Bound states of a network with seven attractive vertices and two leads

The wires are AB, AD, BC, BK, CF, DE, DI, EJ, FG, FI, GH, HJ, IL, JK of length 1. Half-infinite leads start at A (two of them). A continuous ψ has the energy ∫ψ′² + Σαψ(vertex)², with α = −3 at I and K; α = −2 at B, E, G, H and L; α = 0 at A; α = 2 at C, D, F and J. Count the levels λ = −κ² below the continuum, and bound them.

Bounds on λ and κ are rounded outwards (lower ones down, upper ones up), and for the supersolution κ coth κℓ is rounded down and κ/sinh κℓ up. Percentages and factors come from the printed bounds, and are rounded up.

For given vertex values, named after the vertices, the least energy is approached with ψ linear on the wires and nearly constant on the leads:

2A² + B² + 4C² + 5D² + 5F² + 5J² − K² − L² − 2AB − 2AD − 2BC − 2BK − 2CF − 2DE − 2DI − 2EJ − 2FG − 2FI − 2GH − 2HJ − 2IL − 2JK
= −(L + I)² + 2(A − B/2 − D/2)² + 4(C − B/4 − F/4)² + (I − D − F)² − (K + B + J)² + (5/4)(B − 2D/5 − F/5 + 4J/5)² + (33/10)(D − 10E/33 − F/3 + 4J/33)² − (10/33)(E + 11F/10 + 29J/10)² + (37/10)(F − 10G/37 + 13J/37)² − (10/37)(G + 37H/10 − 13J/10)² + (37/10)(H − 23J/37)² + (232/37)J².

With four negative squares, there are exactly four negative levels.

Cutting every wire at its midpoint lowers all levels, and forcing ψ = 0 at a vertex's neighbours raises the lowest. Either way, each attractive vertex is left at the centre of a star, whose κ solves one equation.

vertex | cut star | pinned star
B | κ[3 tanh(κ/2)] = 2, κ ≤ 1.223 | unbound: Σ1/ℓ = 3 ≥ 2
E, G, H | κ[2 tanh(κ/2)] = 2, κ ≤ 1.544 | unbound: Σ1/ℓ = 2 ≥ 2
I | κ[3 tanh(κ/2)] = 3, κ ≤ 1.544 | unbound: Σ1/ℓ = 3 ≥ 3
K | κ[2 tanh(κ/2)] = 3, κ ≤ 1.981 | κ[2 coth(κ)] = 3, κ ≥ 1.28
L | κ[tanh(κ/2)] = 2, κ ≤ 2.4 | κ[coth(κ)] = 2, κ ≥ 1.91

So −5.76 ≤ λ₁ ≤ −3.64.

For given vertex values, the least energy plus κ²∫ψ² is a quadratic form. Its matrix Q has the diagonal α + κ×(leads) + Σκ coth κℓ and the off-diagonals −κ/sinh κℓ. At κ = 2.03, (κ coth κℓ, κ/sinh κℓ) is (2.101, 0.543) for ℓ = 1. Rounded down and applied to (1, 1, 1, 1, 1, 1, 1, 1, 4, 1, 1, 22), Q gives

A: 8.262×1 − 0.543×(1 + 1) = 7.176
B: 4.303×1 − 0.543×(1 + 1 + 1) = 2.674
C: 6.202×1 − 0.543×(1 + 1) = 5.116
D: 8.303×1 − 0.543×(1 + 1 + 4) = 5.045
E: 2.202×1 − 0.543×(1 + 1) = 1.116
F: 8.303×1 − 0.543×(1 + 1 + 4) = 5.045
G: 2.202×1 − 0.543×(1 + 1) = 1.116
H: 2.202×1 − 0.543×(1 + 1) = 1.116
I: 3.303×4 − 0.543×(1 + 1 + 22) = 0.18
J: 8.303×1 − 0.543×(1 + 1 + 1) = 6.674
K: 1.202×1 − 0.543×(1 + 1) = 0.116
L: 0.101×22 − 0.543×4 = 0.05

Such a positive vector with no negative row (a supersolution) makes Q positive semidefinite, so λ₁ ≥ −4.1209. In general Q has one negative pivot for each level below −κ². Take the pivots from A to L.

At κ = 2.021 they are 8.23, 4.24, 6.12, 8.24, 2.15, 8.23, 2.15, 2.05, 3.21, 8.00, 1.08, 0.00054, and at 2.02 the negative one is L's −0.00053, so −4.0845 ≤ λ₁ ≤ −4.0804.
At κ = 1.474 they are 6.22, 2.83, 5.09, 6.83, 1.20, 6.81, 1.20, 0.851, 1.75, 5.89, 0.0015, −0.677, and at 1.473 the negative ones are K's −0.00049 and L's −0.58, so −2.1727 ≤ λ₂ ≤ −2.1697.
At κ = 1.208 they are 5.31, 2.22, 4.61, 6.21, 0.788, 6.20, 0.788, 0.093, 0.993, −2.20, −0.067, 0.350, and at 1.207 the negative ones are J's −2.6, K's −0.11 and L's −0.33, so −1.4593 ≤ λ₃ ≤ −1.4568.
At κ = 0.695 they are 3.70, 1.24, 3.62, 5.19, 0.148, 5.23, 0.149, −5.42, −0.038, 19.3, −1.32, 0.067, and at 0.694 the negative ones are H's −5.5, I's −0.041, K's −1.3 and L's −0.0057, so −0.4831 ≤ λ₄ ≤ −0.4816.

Against those upper bounds, κ² of the deepest cut stars overstates the binding energies by at most 42%, 81%, 64% and a factor of 5.0, and the supersolution, with κ set just above the numerical ground state's, overstates the first by at most 1.00%.